Local-energy lower bounds in the ³S sector of charges −1, −1, +5/4 with masses 1, 1, 0.5

Particles 1, 2 and 3 have charges −1, −1, +5/4 and masses 1, 1, 0.5, and move in continuous space. The first two are identical, with spin ½. With ħ = 1,
H = p₁²/2 + p₂²/2 + p₃² − 1.25/r₁ − 1.25/r₂ + 1/r₁₂,
where r₁ and r₂ are measured from particle 3 and p₃ = −p₁ − p₂.
The ³S sector has L = 0, even parity and antisymmetry in the positions of 1 and 2. Its continuum starts at E∞ = −0.26041666…, the 1s energy of the pair (1, 3), whose reduced mass is 1/3. Bound the bottom E₁ of its spectrum from below without knowing any higher level, with gaps relative to the binding energy B = E∞ − E₁.

Bounds and the final range are rounded outwards (lower ends down, upper ends up). Gaps come from the printed numbers.

Barta's inequality. Exchange symmetry forces a node on r₁ = r₂. Take φ = N exp(−S) with N = (r₂² − r₁²), which needn't be normalizable. Writing ψ = φf gives ⟨H⟩ = ∫ |φ|² Σᵢ|∇ᵢf|²/(2mᵢ) + ⟨Hφ/φ⟩, so E₁ is at least the infimum of the local energy Hφ/φ = V + Σᵢ(ΔᵢS − |∇ᵢS|² + 2∇ᵢS·∇ᵢN/N)/(2mᵢ), as the kinetic energy annihilates N. The poles of the potential V cancel if S's slope in each distance is exactly that pair's reduced mass times its attraction, divided by 1 plus the order of N's zero where that pair meets, here (1/3) × 1.25 and −0.5 × 1/2. That gives S₀ = (5/12)r₁ + (5/12)r₂ − 0.25r₁₂ and, with θᵢ the angle at particle i,
Hφ/φ = −7/12 + (5/48) cos θ₁ + (5/48) cos θ₂ − (25/72) cos θ₃ + (2.5 + (5/3) cos θ₃)/(r₁ + r₂),
whose last term is positive and vanishes far out. The rest is least on a straight line, since a stationary triangle would need all three cosines' coefficients to share a strict sign. With particle 1, 2 or 3 in the middle it is −67/72, −67/72 or −1/36, so E₁ ≥ −67/72. Dropping the repulsion and p₃² gives −0.9766, which is worse. From above, 142 Hylleraas terms give E₁ ≤ −0.266962, which sets the scale B ≈ 0.006545.

Cubic corrections. Take S = S₀ + P/(ℓ² + r₁² + r₂²) with ℓ = 20, where the cubic P leaves those slopes unchanged wherever two particles meet. Hφ/φ is concave in P, so the best P solves a convex problem. Its terms were dropped one at a time, always the one least missed on a sample of triangles. The table admits them in the reverse order, and gives the best bound so far:
term added | E₁ ≥ | gap/B
(r₁³ + r₂³) | −0.596 | 50
(r₁ + r₂)(r₁r₂ − r₁₂²) | −0.463 | 30
r₁₂² | −0.42 | 23
r₁₂³ | −0.4 | 20
[r₁r₂(r₁ + r₂ − r₁₂) + r₁₂(r₁² + r₂²)/2] | −0.378 | 17
(r₁² + r₂²) | −0.3613 | 14
With all the terms, ℓ = 4 gives −0.408, ℓ = 8 gives −0.377 and ℓ = 40 gives −0.396.

Certificates. Clearing denominators turns Hφ/φ − E into a polynomial of degree 12, and its Bernstein coefficients are checked to be nonnegative on boxes of size and shape that cover all triangles, however large. With P's coefficients rounded, which can cost a little,
P = −0.48(r₁³ + r₂³) proves E₁ ≥ −0.597;
P = −0.27(r₁³ + r₂³) − 0.14(r₁ + r₂)(r₁r₂ − r₁₂²) proves E₁ ≥ −0.464;
P = −3.54(r₁² + r₂²) + 1.84r₁₂² − 0.342(r₁³ + r₂³) − 0.153r₁₂³ − 0.281(r₁ + r₂)(r₁r₂ − r₁₂²) + 0.278[r₁r₂(r₁ + r₂ − r₁₂) + r₁₂(r₁² + r₂²)/2] proves E₁ ≥ −0.3613. On a few triangles, the local energy of S₀ compares as follows with that for the last P, whose three parts use the unrounded slopes:
r₁, r₂, r₁₂ | Hφ/φ for S₀ | S's three slopes | V | terms linear in S | quadratic term | Hφ/φ
7, 14, 7 | −0.732 | 0.313, 0.0972, −0.106 | −0.125 | 0.141 | −0.256 | −0.240
7, 14, 21 | 0.012 | 0.382, 0.191, −0.0492 | −0.220 | 0.032 | −0.102 | −0.290
7, 35, 42 | −0.008 | 0.465, 0.0586, 0.0160 | −0.1905 | 0.1449 | −0.2834 | −0.3290
21, 28, 35 | −0.386 | 0.250, 0.0992, 0.0806 | −0.076 | −0.022 | −0.133 | −0.231
28, 35, 7 | −0.864 | 0.272, 0.144, −0.143 | 0.063 | −0.016 | −0.259 | −0.212
42, 56, 70 | −0.412 | 0.253, 0.0824, 0.107 | −0.0378 | −0.0166 | −0.1409 | −0.1953

What holds the cubic bound down at ℓ = 20. The dual optimum (uncertified) is a distribution over the triangles where Hφ/φ is least, here with r₁ ≤ r₂. Each row merges nearby triangles and shows the heaviest:
weight | r₁, r₂, r₁₂
33% | 16.6, 53.0, 66.7
25% | infinitely large, as ≈ 0 : 1.00 : 1.00 (flat)
23% | ≈ 0, 10.8, 10.8 (flat)
14% | 4.76, 5.32, 0.56 (flat)
5% | infinitely large, as 1.00 : 1.00 : ≈ 0 (flat)
< 1% | all others

Higher degrees. Take S = S₀ + P/(ℓ² + r₁² + r₂²)ⁿ, with P of degree 2n + 1 and ℓ from a coarse scan:
n | coefficients | ℓ | E₁ ≥ | gap/B | seconds
1 | 6 | 20 | −0.3613 | 14 | 0.4
2 | 23 | 30 | −0.27135 | 0.67 | 2
3 | 55 | 20 | −0.267382 | 0.064 | 6
4 | 106 | 10 | −0.26713 | 0.026 | 40
So −0.26713 ≤ E₁ ≤ −0.266962. The binding energy lies between 0.006545 and 0.006714.